The best order of 7 unequal line charges on a ring

7 classical particles move on a circle of radius 1: 4 of kind A (charge q = 2), 1 of kind B (charge q = 3), 1 of kind C (charge q = 6) and 1 of kind D (charge q = 9). A pair at chord distance r adds −qq′ ln r. Find the order in the ground state, and enclose its energy E₀.

Bounds, including the cost of other orders, are rounded outwards (lower ones down, upper ones up), and the closest rival's energy down and its slack up. Percentages come from the printed bounds.

Clusters first. Each pair is best off diametrically opposite, which gives AA 6 × (−2.7726), AB 4 × (−4.1589), AC 4 × (−8.3178), AD 4 × (−12.4766), BC 1 × (−12.4766), BD 1 × (−18.715), CD 1 × (−37.4299). So E₀ ≥ −185.08. The sum of a triple's three such pair energies has the minimum (certified as below) AAA −6.592 (×4), AAB −8.859 (×6), AAC −16.152 (×6), AAD −23.796 (×6), ABC −20.587 (×4), ABD −30.016 (×4), ACD −49.707 (×4), BCD −56.705 (×1). Each pair lies in 5 triples, and dividing the total by 5 gives E₀ ≥ −155.44. The 35 clusters of 4, divided by 10, give −135.97. The 21 clusters of 5, divided by 10, give −121.65.

In a fixed cyclic order a pair's angle θ stays between 0 and 2π, and with r = 2 sin(θ/2) its energy has a second derivative of at least (1/4)qq′. Under shifts δ with Σqδ = 0, the pairs' Taylor terms ½ × (1/4)qq′(δ − δ′)² add up to (13/4)Σqδ², as Σq = 26. So trial angles with net torques G (per radian) bound their whole order by E ≥ E_trial − Σ (1/13)G²/q. Take AACABAD at 0, 33.3, 88.1, 142.5, 180.8, 219.8, 289.8 degrees. For each later particle, a row gives the distance, the pair energy and the torque on that particle, each calculated from the angles.
A₁ | 0.573, 2.227135, 6.6875 | 1.391, −3.956579, 6.2023 | 1.894, −2.554469, 0.6789 | 2, −4.158737, −0.0209 | 1.881, −2.526313, −0.724 | 1.15, −2.515879, −12.8057
A₂ | 0.92, 0.995369, 11.5752 | 1.63, −1.954947, 1.4213 | 1.92, −3.914263, 0.8744 | 1.997, −2.76615, −0.1136 | 1.571, −8.126627, −7.095
C₃ | 0.914, 1.076525, 11.6747 | 1.447, −6.6526, 8.5856 | 1.825, −7.218664, 2.6902 | 1.964, −36.455876, −5.1749
A₄ | 0.656, 2.528791, 8.6391 | 1.249, −0.889766, 2.5009 | 1.919, −11.733601, 2.6403
B₅ | 0.668, 2.424273, 8.4717 | 1.628, −13.162343, 9.6295
A₆ | 1.147, −2.471096, 12.8533
particle | G | slack
A₁ | −0.0181 | 1.3×10⁻⁵
A₂ | 0.0252 | 2.4×10⁻⁵
C₃ | 0.0019 | 4.6×10⁻⁸
A₄ | −0.0054 | 1.1×10⁻⁶
B₅ | −0.023 | 1.4×10⁻⁵
A₆ | −0.0281 | 3.0×10⁻⁵
D₇ | 0.0475 | 1.9×10⁻⁵
The rows' pair energies sum to −13.484842 − 15.766618 − 49.250615 − 10.094576 − 10.73807 − 2.471096. The minimum for AACABAD is therefore in [−101.80592, −101.80581].

trial for AACABAD | lower | upper | gap/(Σ_pairs qq′)
equal spacing | −110 | −97 | 4.9%
equilibrium rounded to 5° | −101.99 | −101.70 | 0.11%
equilibrium rounded to 1° | −101.8122 | −101.8026 | 0.0036%
equilibrium rounded to 0.1° | −101.80592 | −101.80581 | 4.1×10⁻⁵%
Here Σ_pairs qq′ = 267. Measured from the final upper bound, the cluster bounds leave 31%, 20%, 13% and 7.4%.

The closest rival, AABCAAD, taken at 0, 33, 71, 132, 187, 220, 290, has the torques 0.074, −0.266, −0.286, 0.087, −0.171, 0.093, 0.468, so it can't go below its energy less its slack, −101.7717 − 0.0085 = −101.7802. Certifying all 15 orders (up to rotation and reflection) at their equilibria, in interval arithmetic, took 0.04 s.
rank | order | spacings, each to the nearest degree | E, at least
1 | AACABAD | 33, 55, 54, 38, 39, 70, 70 | −101.80586
2 | AABCAAD | 33, 38, 61, 55, 33, 70, 70 | −101.7757
3 | AAACBAD | 32, 32, 54, 62, 40, 70, 70 | −101.7667
4 | AAACABD | 32, 32, 54, 55, 39, 78, 70 | −101.7359
5 | AABDAAC | 32, 38, 77, 70, 33, 55, 54 | −101.7333
6 | AABACAD | 32, 37, 38, 54, 57, 72, 70 | −101.7072
7 | AABADAC | 32, 37, 39, 70, 72, 57, 54 | −101.696
8 | AAABCAD | 32, 31, 37, 61, 57, 72, 70 | −101.657
9 | AAABDAC | 31, 31, 38, 77, 72, 57, 54 | −101.612
10 | AAAACBD | 32, 31, 31, 54, 63, 79, 70 | −101.606
11 | AABAACD | 32, 37, 37, 31, 55, 98, 70 | −101.359
12 | AAABACD | 32, 31, 37, 38, 55, 98, 70 | −101.350
13 | AAABADC | 31, 31, 37, 39, 70, 98, 54 | −101.335
14 | AAAABCD | 32, 31, 30, 37, 62, 98, 70 | −101.289
15 | AAAABDC | 31, 30, 31, 38, 78, 98, 54 | −101.246
The first equilibrium's energy is at most −101.80585. So −101.80586 ≤ E₀ ≤ −101.80585, and the ground state is AACABAD. Any inequivalent order costs at least 0.030 more, about 0.011% of Σ_pairs qq′.